A Delsarte–Yudin test of the axes through the matrices of PGL(2, 11) as a ground state of 1/r⁴ on ℝP¹²⁰

N = 1320 undirected axes in ℝ¹²¹ act as classical particles. Two at an angle θ have the distance r = sin θ. The energy E sums 1/r⁴ over all 870540 pairs, and E₀ is its minimum. The candidate is the axes through the Möbius maps of the projective line over GF(11), as orthogonal 11×11 matrices on the vectors of zero sum, scaled to unit Frobenius norm.

Bounds are rounded outwards (lower ones down, upper ones up). Unlike other decimals, differences from a bound (also as percentages) use its printed value.

If g⁻¹g′ fixes j points, the inner product of g and g′ is (j − 1)/11. Besides the identity, the group has 605 elements with j = 0, 120 elements with j = 1, 594 elements with j = 2. For axes these inner products are squared.

With t = cos²θ, a pair has f(t) = 1/(1 − t)². The zonal polynomials of ℝP¹²⁰ are P₁ = (121t − 1)/120, P₂ = (5125t² − 246t + 1)/4880, P₃ = (136525t³ − 15875t² + 375t − 1)/121024, … Decimals are calculated from unrounded values, and then rounded.
t | partners n | f | P₁ | P₂ | P₃
0 | 120 | 1 | −1/120 | 1/4880 | −1/121024
1/121 | 1199 | 14641/14400 | 0 | −125/893101 | 9.0226×10⁻⁶
So E/N = ½ Σ n f = 19282559/28800. The candidate's structure factors S_k = 1 + Σ n P_k are S₁ = 0, S₂ = 139125/162382, S₃ = 1.0098, so it's a 1-design. Any configuration's S_k are sums of squares, and for h = Σ c_k P_k,
2E/N = 1320c₀ − h(1) + Σ n (f − h) + Σ_(k≥1) c_k S_k.
A bound needs h ≤ f and c₁, c₂, … ≥ 0.

Interpolating f at its own 0, 1/121, 1/121 gives Newton coefficients 1, 29161/14400, 3.0671539, and h = 1.0171449 + 2.1292011 P₁ + 2.920529 P₂. It proves E₀/N ≥ 668.282, and misses the candidate by (c₂S₂)/2 ≈ 1.25.

With S₁ = 0 the 1319 partners have the mean t = 109/14509, so Jensen's inequality suggests a tangent nearby. At t = 1/133, f = 17689/17424 and f′ = 2.0457998, so the tangent is h = 1.0167344 + 2.0288923 P₁. The slack f − h = (17689/1149984)(t − 1/133)²(199 − 133t)/(1 − t)² is nonnegative on [0, 1). Hence E₀/N ≥ (1320c₀ − h(1))/2 ≈ (1320 × 1.0167344 − 17689/5808)/2, and
669.5218 ≤ E₀/N ≤ 669.5333.

These bounds differ by 0.0115, which is 0.89% of the 1.29 saved over random positions. Of the slack, 91.0% comes from t = 0 and 9.0% from t = 1/121.